NH₄¹⁰⁺ as a trigonal bipyramid: a lower bound from the local energy, built term by term

An electron moves around these fixed nuclei, with positions (x, y, z) in bohr:
  1: charge 7 at (0.002, 0, 0)
  2: charge 1 at (−0.206, 0.12, 0)
  3: charge 1 at (−0.206, −0.12, 0)
  4: charge 1 at (−0.137, 0, 0.197)
  5: charge 1 at (−0.137, 0, −0.197)
E is the ground-state energy. In atomic units, without the constant repulsion between the nuclei, H = −∇²/2 + V, where V is the sum over the nuclei of −(charge)/(distance from the nucleus). Write Δ for ∇².
A variational calculation with many Gaussians gives E ≈ −40.365 (computed). The task is to prove a lower bound without a basis set.

Terms that are alike share a coefficient, and are written as sums:
  Σ is over all the nuclei
  Σ_A is over nucleus 1
  Σ_B is over nuclei 2 and 3
  Σ_C is over nuclei 4 and 5
  Σ_K is over the pairs (1, 2) and (1, 3), 0.24 apart
  Σ_L is over the pairs (1, 4) and (1, 5), 0.24 apart
  Σ_M is over the pair (2, 3), 0.24 apart
  Σ_N is over the pairs (2, 4), (2, 5), (3, 4) and (3, 5), 0.24 apart
  Σ_T is over the triple (1, 2, 3)
Inside a sum, a, b and d are the electron's distances from the first, second and third nucleus. So |∇a| = 1 and Δa = 2/a, and c = ∇a·∇b is the cosine of the angle between the directions to the two nuclei. Also r² = x² + y² + z².

The local energy of φ = exp(−S) is
  W = Hφ/φ = V + ΔS/2 − |∇S|²/2.
For any state ψ, integration by parts gives ⟨ψ|H − W|ψ⟩ = ∫|∇ψ − ψ∇φ/φ|²/2 ≥ 0, so E ≥ inf W (Barta's inequality). Here S must be finite inside the region. It may have cusps, but no kink across a surface, which would add a delta function to W. W is concave in the coefficients of S, so optimizing them is a convex problem with one constraint for each configuration, and only a few constraints are active. Adding a multiple of f to S changes W at the rate Δf/2 − ∇S·∇f. It can raise the best bound by at most its coefficient times the sum of these rates, weighted by the active constraints' Lagrange multipliers. Limits are for ε → 0⁺. Where W diverges, the constraint is that its leading coefficient is not negative, and the rates are those of that coefficient. The rates use the printed coefficients. Multipliers and optimized values are only computed. The multipliers add up to 1, apart from those where W diverges, and negligible ones are left out. “Proved” means that W ≥ the bound was verified for all configurations by interval arithmetic on boxes, with 1/r as a coordinate far away, and with each pole bounded through its coefficient. Proved bounds are rounded down, and the gaps and their percentages come from the bounds and E as printed.

Start with S = α Σ_A(a) + β Σ_B(a) + γ Σ_C(a), a product of orbitals on all the nuclei. W's poles at the nuclei must not be negative, so α ≥ 7, β ≥ 1 and γ ≥ 1. But far away all the ∇a are parallel, so |∇S|² tends to at least 121, and the best bound is only −121/2. S needs each cusp only near its own nucleus.

Each new term comes from a scan of simple ones, with additive constants sized from the variational calculation. Every candidate in turn is added, with all the coefficients roughly optimized, and one is picked by how close its bound comes to the computed E, with a penalty for a long formula. The other candidates shown are sampled afterwards, favouring those that gain, but leaving out any that beat it or nearly tie. Pairs of the candidates shown are tried too, though some may be skipped. A pair is kept only if it looks clearly better than those tried that include the term picked and have no tiny coefficient. The search also tries dropping a term that it added earlier, or changing any additive constant in it. These tries are reported only when they are adopted.

Round 1. About 290 candidates are tried for a term δf, including these:
  f = Σ_K(a/(a + b)), Δf = Σ_K(2/(a(a + b)) − 2(2 + c)/(a + b)² − 2a/(b(a + b)²) + 4a(1 + c)/(a + b)³).
  f = Σ_N((a − b)⁴), Δf = Σ_N(8(a − b)³/a − 8(a − b)³/b + 24(1 − c)(a − b)²).
  f = Σ_A(ln(0.2 + a)), Δf = Σ_A(2/(a(0.2 + a)) − 1/(0.2 + a)²).
  f = ln(10 Σ_A(exp(−6a)) + Σ_B(exp(−6a)) + Σ_C(exp(−6a))).
With all the coefficients optimized again:
  f | best δ | bound
  Σ_K(a/(a + b)) | no gain (meaning under about 1% of what is left to gain)
  Σ_N((a − b)⁴) | −5.6 | −48.9
  Σ_A(ln(0.2 + a)) | 0.16 | −55.0
  ln(10 Σ_A(exp(−6a)) + Σ_B(exp(−6a)) + Σ_C(exp(−6a))) | −0.75 | −41.4
Keep ln(10 Σ_A(exp(−6a)) + Σ_B(exp(−6a)) + Σ_C(exp(−6a))), so that S = α Σ_A(a) + β Σ_B(a) + γ Σ_C(a) + δ ln(10 Σ_A(exp(−6a)) + Σ_B(exp(−6a)) + Σ_C(exp(−6a))).
With δ = −0.75, γ = 0.18, β = 0.24 and α = 3.07, E ≥ −41.44 is proved, which leaves a gap of 1.1 to the computed E.
At the optimum, the active constraints are:
  (1) (0.095, 0, 0), 0.093 from nucleus 1: multiplier 0.39
  (2) (−0.062, 0.124, 0.112), 0.17 from nucleus 4: multiplier 0.36
  (3) (−0.2, 0, 0.07), 0.14 from nuclei 2, 3 and 4: multiplier 0.25

Round 2. About 290 candidates are tried for a term ηf, including these:
  f = Σ_N(ln(0.1 + (a − b)²)), Δf = Σ_N(4(a − b)/(a(0.1 + (a − b)²)) − 4(a − b)/(b(0.1 + (a − b)²)) + 4(1 − c)/(0.1 + (a − b)²) + 8(a − b)²(c − 1)/(0.1 + (a − b)²)²).
  f = y²/(0.01 + r²)², Δf = 2/(0.01 + r²)² − 28y²/(0.01 + r²)³ + 24r²y²/(0.01 + r²)⁴.
  f = Σ_K(a/(0.5 + b)), Δf = Σ_K(2/(a(0.5 + b)) − 2a/(b(0.5 + b)²) − 2c/(0.5 + b)² + 2a/(0.5 + b)³).
  f = Σ_A(a²/(0.5 + a)), Δf = Σ_A(6/(0.5 + a) − 6a/(0.5 + a)² + 2a²/(0.5 + a)³).
  f = Σ_T(1/(a + b + d)).
With all the coefficients optimized again:
  f | rates at (1), (2), (3) | weighted sum | best η | bound
  Σ_N(ln(0.1 + (a − b)²)) | 21, −2.8, 42 | 18 | 0.0076 | −41.34
  y²/(0.01 + r²)² | 2800, −150, 330 | 1100 | 0.000034 | −41.39
  Σ_K(a/(0.5 + b)) | 5.0, −5.3, −11 | −2.7 | −0.25 | −40.84
  Σ_A(a²/(0.5 + a)) | 1.9, 0.095, −0.22 | 0.72 | 0.42 | −41.21
  Σ_T(1/(a + b + d)) | 32, 19, −23 | 14 | 0.010 | −41.35
Keep Σ_K(a/(0.5 + b)), so that S = α Σ_A(a) + β Σ_B(a) + γ Σ_C(a) + δ ln(10 Σ_A(exp(−6a)) + Σ_B(exp(−6a)) + Σ_C(exp(−6a))) + η Σ_K(a/(0.5 + b)).
With η = −0.25, δ = −0.6, γ = 0.22, β = 0.2 and α = 4.42, E ≥ −40.87 is proved, which leaves a gap of 0.51.
At the optimum, the active constraints are:
  (1) (−0.143, 0, 0.065), 0.13 from nucleus 4: multiplier 0.29
  (2) (0.067, 0, 0), 0.065 from nucleus 1: multiplier 0.26
  (3) (−0.51, 0, 0), 0.33 from nuclei 2 and 3: multiplier 0.25
  (4) (−0.07, 0.11, 0.14), 0.14 from nucleus 4: multiplier 0.2

Round 3. About 280 candidates are tried for a term ζf, including these:
  f = Σ_L(b/(0.5 + a)), Δf = Σ_L(2/(b(0.5 + a)) − 2b/(a(0.5 + a)²) − 2c/(0.5 + a)² + 2b/(0.5 + a)³).
  f = ln(Σ_A(exp(−6a)) + Σ_B(exp(−6a)) + 30 Σ_C(exp(−6a))).
  f = ln(Σ(exp(−8a))), for which, with m for the sum, ∇m = Σ((−8 exp(−8a))∇a), Δm = Σ((64 − 16/a) exp(−8a)) and Δf = Δm/m − |∇m|²/m².
  f = Σ_K((a − b)³), Δf = Σ_K(−6a²/b + 30a + 6b²/a − 30b − 12ac + 12bc).
With all the coefficients optimized again:
  f | rates at (1), (2), (3), (4) | weighted sum | best ζ | bound
  Σ_L(b/(0.5 + a)) | 17.7, −22.4, −5.57, 6.35 | −0.81 | −0.23 | −40.72
  ln(Σ_A(exp(−6a)) + Σ_B(exp(−6a)) + 30 Σ_C(exp(−6a))) | −27, 19, 34, −18 | 2.0 | 0.0089 | −40.83
  ln(Σ(exp(−8a))) | −17.6, −20.9, 44.3, 1.48 | 0.83 | no gain
  Σ_K((a − b)³) | 0.12, 3.5, −0.19, −0.27 | 0.84 | 0.21 | −40.70
Keep Σ_K((a − b)³), so that S = α Σ_A(a) + β Σ_B(a) + γ Σ_C(a) + δ ln(10 Σ_A(exp(−6a)) + Σ_B(exp(−6a)) + Σ_C(exp(−6a))) + η Σ_K(a/(0.5 + b)) + ζ Σ_K((a − b)³).
With ζ = 0.21, η = −0.25, δ = −0.56, γ = 0.245, β = 0.202 and α = 4.567, E ≥ −40.71 is proved, which leaves a gap of 0.35.
At the optimum, the active constraints are:
  (1) (−0.027, 0.088, 0), 0.093 from nucleus 1: multiplier 0.32
  (2) (−0.31, 0, 0.16), 0.18 from nucleus 4: multiplier 0.3
  (3) (−0.05, 0.09, 0.15), 0.13 from nucleus 4: multiplier 0.21
  (4) (0.057, 0, 0), 0.055 from nucleus 1: multiplier 0.1
  (5) (−0.46, 0, 0), 0.28 from nuclei 2 and 3: multiplier 0.07

Round 4. About 280 candidates are tried for a term κf, including these:
  f = (x³ − 3xy²)/(0.1 + r²)², Δf = −36x³/(0.1 + r²)³ + 108xy²/(0.1 + r²)³ + 24r²x³/(0.1 + r²)⁴ − 72r²xy²/(0.1 + r²)⁴.
  f = ln(Σ_A(exp(−6a)) + Σ_B(exp(−6a)) + 0.2 Σ_C(exp(−6a))).
  f = Σ_K(ln(0.01 + ab)), Δf = Σ_K(2a/(b(0.01 + ab)) + 2b/(a(0.01 + ab)) + 2c/(0.01 + ab) − a²/(0.01 + ab)² − b²/(0.01 + ab)² − 2abc/(0.01 + ab)²).
  f = ln(Σ(1/(0.2 + a²))), for which, with m for the sum, ∇m = Σ((−2a/(0.2 + a²)²)∇a), Δm = Σ(8a²/(0.2 + a²)³ − 6/(0.2 + a²)²) and Δf = Δm/m − |∇m|²/m².
  f = ln(Σ_A(exp(−6a)) + Σ_B(exp(−6a)) + 0.1 Σ_C(exp(−6a))).
  f = Σ_M((a − b)²/(a + b)²), Δf = Σ_M(4(a − b)/(a(a + b)²) − 4(a − b)/(b(a + b)²) + 4(1 − c)/(a + b)² − 4(a − b)²/(a(a + b)³) − 4(a − b)²/(b(a + b)³) + 12(1 + c)(a − b)²/(a + b)⁴).
  f = Σ_B(ln(0.2 + a)), Δf = Σ_B(2/(a(0.2 + a)) − 1/(0.2 + a)²).
With all the coefficients optimized again:
  f | rates at (1), (2), (3), (4), (5) | weighted sum | best κ | bound
  (x³ − 3xy²)/(0.1 + r²)² | −17, 41, −11, −10, 37 | 6.1 | 0.0021 | −40.69
  ln(Σ_A(exp(−6a)) + Σ_B(exp(−6a)) + 0.2 Σ_C(exp(−6a))) | −14, 18, 6.7, −29, 28 | 1.4 | 0.045 | −40.65
  Σ_K(ln(0.01 + ab)) | 17, −57, −42, 110, −64 | −14 | −0.0011 | −40.68
  ln(Σ(1/(0.2 + a²))) | −6.6, 3.0, −2.0, 1.2, 9.0 | −0.88 | −0.33 | −40.57
  ln(Σ_A(exp(−6a)) + Σ_B(exp(−6a)) + 0.1 Σ_C(exp(−6a))) | −14, 18, 8.1, −31, 28 | 1.5 | 0.054 | −40.65
  Σ_M((a − b)²/(a + b)²) | −2.5, 5.6, 1.6, 2.1, 2.3 | 1.6 | 0.012 | −40.68
  Σ_B(ln(0.2 + a)) | 13, −12, −4.9, −20, −20 | −3.9 | −0.039 | −40.59
Keep ln(Σ(1/(0.2 + a²))), so that S = α Σ_A(a) + β Σ_B(a) + γ Σ_C(a) + δ ln(10 Σ_A(exp(−6a)) + Σ_B(exp(−6a)) + Σ_C(exp(−6a))) + η Σ_K(a/(0.5 + b)) + ζ Σ_K((a − b)³) + κ ln(Σ(1/(0.2 + a²))).
With κ = −0.3, ζ = 0.45, η = −0.1, δ = −0.6, γ = 0.15, β = 0.116 and α = 3.861, E ≥ −40.574 is proved, which leaves a gap of 0.21.
At the optimum, the active constraints are:
  (1) (0.026, 0.076, 0.001), 0.080 from nucleus 1: multiplier 0.37
  (2) (−0.5, 0, 0), 0.32 from nuclei 2 and 3: multiplier 0.28
  (3) (−0.04, 0, 0.14), 0.11 from nucleus 4: multiplier 0.21
  (4) (−0.2, 0.03, 0), 0.090 from nucleus 2: multiplier 0.14

Round 5. About 270 candidates are tried for a term νf, including these:
  f = Σ_A(ln(0.05 + a)), Δf = Σ_A(2/(a(0.05 + a)) − 1/(0.05 + a)²).
  f = Σ_K(b/(0.5 + a)), Δf = Σ_K(2/(b(0.5 + a)) − 2b/(a(0.5 + a)²) − 2c/(0.5 + a)² + 2b/(0.5 + a)³).
  f = Σ_K(b/(0.05 + a)), Δf = Σ_K(2/(b(0.05 + a)) − 2b/(a(0.05 + a)²) − 2c/(0.05 + a)² + 2b/(0.05 + a)³).
  f = ln(Σ(1/(0.02 + a²))), for which, with m for the sum, ∇m = Σ((−2a/(0.02 + a²)²)∇a), Δm = Σ(8a²/(0.02 + a²)³ − 6/(0.02 + a²)²) and Δf = Δm/m − |∇m|²/m².
  f = Σ_N((a − b)⁴).
With all the coefficients optimized again:
  f | rates at (1), (2), (3), (4) | weighted sum | best ν | bound
  Σ_A(ln(0.05 + a)) | 9.0, −13, −12, −13 | −4.7 | −0.0031 | −40.553
  Σ_K(b/(0.5 + a)) | −9.9, −6.3, 2.3, 28 | −1.0 | −0.081 | −40.506
  Σ_K(b/(0.05 + a)) | 21, −5.6, 53, 94 | 30 | 0.00024 | −40.558
  ln(Σ(1/(0.02 + a²))) | −13, 29, −16, −21 | −3.0 | −0.0050 | −40.554
  Σ_N((a − b)⁴) | 0.020, 0.077, 0.10, 0.33 | 0.096 | 0.37 | −40.551
Keep Σ_K(b/(0.5 + a)), so that S = α Σ_A(a) + β Σ_B(a) + γ Σ_C(a) + δ ln(10 Σ_A(exp(−6a)) + Σ_B(exp(−6a)) + Σ_C(exp(−6a))) + η Σ_K(a/(0.5 + b)) + ζ Σ_K((a − b)³) + κ ln(Σ(1/(0.2 + a²))) + ν Σ_K(b/(0.5 + a)).
With ν = −0.08, κ = −0.2, ζ = 0.34, η = −0.107, δ = −0.53, γ = 0.204, β = 0.288 and α = 4.165, E ≥ −40.511 is proved, which leaves a gap of 0.15.
At the optimum, the active constraints are:
  (1) (0.01, 0.08, 0), 0.080 from nucleus 1: multiplier 0.39
  (2) (0.14, 0, 0.18), 0.23 from nucleus 1: multiplier 0.26
  (3) (−0.18, 0, 0.13), 0.080 from nucleus 4: multiplier 0.16
  (4) (−0.51, 0, 0), 0.33 from nuclei 2 and 3: multiplier 0.11
  (5) (−0.15, 0.07, 0), 0.075 from nucleus 2: multiplier 0.08

Round 6. About 250 candidates are tried for a term τf, including these:
  f = √(0.01 + r²), Δf = 3/√(0.01 + r²) − r²/((0.01 + r²)√(0.01 + r²)).
  f = Σ_A(a²/(0.2 + a)), Δf = Σ_A(6/(0.2 + a) − 6a/(0.2 + a)² + 2a²/(0.2 + a)³).
  f = Σ_L(1/(a + b)), Δf = Σ_L(−2/(a(a + b)²) − 2/(b(a + b)²) + 4(1 + c)/(a + b)³).
  f = Σ_K(ln(a² + b²)), Δf = Σ_K(12/(a² + b²) − 4a²/(a² + b²)² − 4b²/(a² + b²)² − 8abc/(a² + b²)²).
With all the coefficients optimized again:
  f | rates at (1), (2), (3), (4), (5) | weighted sum | best τ | bound
  √(0.01 + r²) | 5.5, −3.1, −1.6, −6.2, 0.87 | 0.47 | 0.049 | −40.490
  Σ_A(a²/(0.2 + a)) | 4.3, −2.4, −1.1, −5.7, 0.91 | 0.32 | 0.064 | −40.493
  Σ_L(1/(a + b)) | 39, 77, −20, 35, 38 | 39 | 0.00090 | −40.478
  Σ_K(ln(a² + b²)) | 34.6, −65.7, −8.12, −61.0, 147 | 0.16 | no gain
Keep Σ_L(1/(a + b)), so that S = α Σ_A(a) + β Σ_B(a) + γ Σ_C(a) + δ ln(10 Σ_A(exp(−6a)) + Σ_B(exp(−6a)) + Σ_C(exp(−6a))) + η Σ_K(a/(0.5 + b)) + ζ Σ_K((a − b)³) + κ ln(Σ(1/(0.2 + a²))) + ν Σ_K(b/(0.5 + a)) + τ Σ_L(1/(a + b)).
With τ = 0.0009, ν = −0.08, κ = −0.17, ζ = 0.33, η = −0.098, δ = −0.527, γ = 0.225, β = 0.2977 and α = 4.172, E ≥ −40.481 is proved, which leaves a gap of 0.12.

In all, S = 4.172 Σ_A(a) + 0.2977 Σ_B(a) + 0.225 Σ_C(a) − 0.527 ln(10 Σ_A(exp(−6a)) + Σ_B(exp(−6a)) + Σ_C(exp(−6a))) − 0.098 Σ_K(a/(0.5 + b)) + 0.33 Σ_K((a − b)³) − 0.17 ln(Σ(1/(0.2 + a²))) − 0.08 Σ_K(b/(0.5 + a)) + 0.0009 Σ_L(1/(a + b))
gives E ≥ −40.481. The gap is 0.29% of the binding energy, −E.